Relaxation of a shock in a biased exclusion process with up to 2 particles a site

A particle hops from a site with a to a neighbour with b at rate u(a)v(b) times 16/17 to the right and 1/17 to the left, where u(1…2) = 3, 1 and v(0…1) = 3, 4. Detailed balance makes minus the generator similar to a symmetric H = Σhᵢ on the infinite chain. Bound Δ, the infimum of its positive spectrum over finite changes to the empty chain, the full chain and the kink that is empty on the left and full on the right.

All bounds are rounded outwards (lower ones down, upper ones up). The percentage width comes from the printed bounds, as does the percentage after “more than”, which is rounded up.

By occupations, minus the generator has these nonzero blocks on one bond:
01 10: [[9,−9], [−144,144]]/17, eigenvalues 0, 9
02 11 20: [[3,−3,0], [−192,204,−12], [0,−48,48]]/17, characteristic polynomial x(289x² − 4335x + 9396), eigenvalues 0, 2.63, 12.4
12 21: [[4,−4], [−64,64]]/17, eigenvalues 0, 4
The largest eigenvalue of any block is at most 62/5. The slowest blocks on two bonds are
001 010 100: [[9,−9,0], [−144,153,−9], [0,−144,144]]/17, eigenvalues 0, 117/17, 189/17
002 011 020 101 110 200: [[3,−3,0,0,0,0], [−192,213,−12,−9,0,0], [0,−48,51,0,−3,0], [0,−144,0,153,−9,0], [0,0,−192,−144,348,−12], [0,0,0,0,−48,48]]/17, eigenvalues 0, 2.56, 2.81, 7.87, 13.7, …
012 021 102 111 120 201 210: [[13,−4,−9,0,0,0,0], [−64,67,0,−3,0,0,0], [−144,0,147,−3,0,0,0], [0,−192,−192,408,−12,−12,0], [0,0,0,−48,52,0,−4], [0,0,0,−48,0,57,−9], [0,0,0,0,−64,−144,208]]/17, eigenvalues 0, 2.53, 3.13, 4.08, 9.06, …
022 112 121 202 211 220: [[3,−3,0,0,0,0], [−192,208,−4,−12,0,0], [0,−64,68,0,−4,0], [0,−48,0,51,−3,0], [0,0,−64,−192,268,−12], [0,0,0,0,−48,48]]/17, eigenvalues 0, 2.48, 2.81, 3.88, 12.7, …
122 212 221: [[4,−4,0], [−64,68,−4], [0,−64,64]]/17, eigenvalues 0, 52/17, 84/17

Upper bounds. A lone particle or hole has the band w(1 − (8/17)cos k), with w = 9 or 4, so Δ ≤ 36/17. A kink's sector has exactly one zero mode, so by min–max the second level of any truncation is at least Δ. The configurations …00122…, …001022…, …002122…, …0010022…, …0011122…, …0022122… give [[13,−9,−4,0,0,0], [−144,156,0,−9,−3,0], [−64,0,71,0,−3,−4], [0,−144,0,156,0,0], [0,−192,−192,0,421,0], [0,0,−64,0,0,71]]/17, whose lowest level is about 0.00521 and whose second is at most 3.33. A droplet, a few particles in the empty chain or holes in the full one, has no zero mode, so its first level counts. It is taken up to translation, at k = 0. Keeping more and more configurations:
sector of | configurations kept | Δ ≤ | seconds, including any abandoned larger truncations
…0022… | 5, 19, 147 | 2.97, 2.53, 2.27 | 0.8
…00122… | 6, 22, 164 | 3.33, 2.54, 2.25 | 0.8
…00200… | 3, 5, 9, 15, 31 | 2.54, 2.54, 2.54, 2.54, 2.54 | 0.05
…002100… | 8, 19, 53, 134, 526 | 2.87, 2.83, 2.83, 2.83, 2.83 | 1
…22022… | 3, 5, 9, 15, 31 | 2.39, 2.39, 2.39, 2.39, 2.39 | 0.05
…220122… | 8, 19, 53, 134, 526 | 2.70, 2.69, 2.69, 2.69, 2.69 | 1

Lower bounds. Let εₘ be the least nonzero level of m consecutive terms with open ends. Terms more than 1 apart commute, so their products are ≥ 0, and ‖h‖ ≤ 62/5. Squaring the block and adding its translates, as Knabe did, then gives Δ ≥ (mεₘ − 62/5)/(m − 1). Gosset and Mozgunov's weights j(m + 1 − j) on the terms give (28/27)(ε₆ − 93/70) at m = 6. More flexibly, a semidefinite program makes Σᵢⱼhᵢhⱼ/(m − |i − j|) − γΣhᵢ/m + Y⊗1 − 1⊗Y ≥ 0 on the block, where Y acts on the excited states of m − 1 terms, within each class of strings that they connect. Over all translates Y cancels and only distant products are missing, so H² ≥ γH and Δ ≥ γ.
m | largest matrix | εₘ ≥ | particles in it | Knabe | Gosset–Mozgunov | unknowns in Y | γ | seconds
2 | 7 | 2.478 | 4 | none | none | 5 | 2.11764 | 0.04
3 | 19 | 2.416 | 6 | none | none | – | not run | <0.01
4 | 51 | 2.380 | 8 | none | none | – | not run | 0.02
5 | 141 | 2.346 | 10 | none | 0.628 | – | not run | 0.05
6 | 393 | 2.304 | 13 | 0.2848 | 1.01 | – | not run | 0.4

What mattered at m = 2. Each version of that inequality is limited by a worst block state (uncertified), whose products at distance 0, 1, … add up to about the best γ, in units of its energy.
version | % of its energy in the leading parts of h, by particles n on the bond | products by distance | γ
Y = 0 | n = 2: 96, n = 1: 4 | 3.126, −1.091 | 2.035
full | n = 3: 100 | 4.000, −1.882 | 2.11764

So 2.11764 ≤ Δ ≤ 36/17, a width of under 0.001% of the upper bound. No kink or droplet has a positive level more than 0.00034% below the lower of the lone particle's and hole's bands.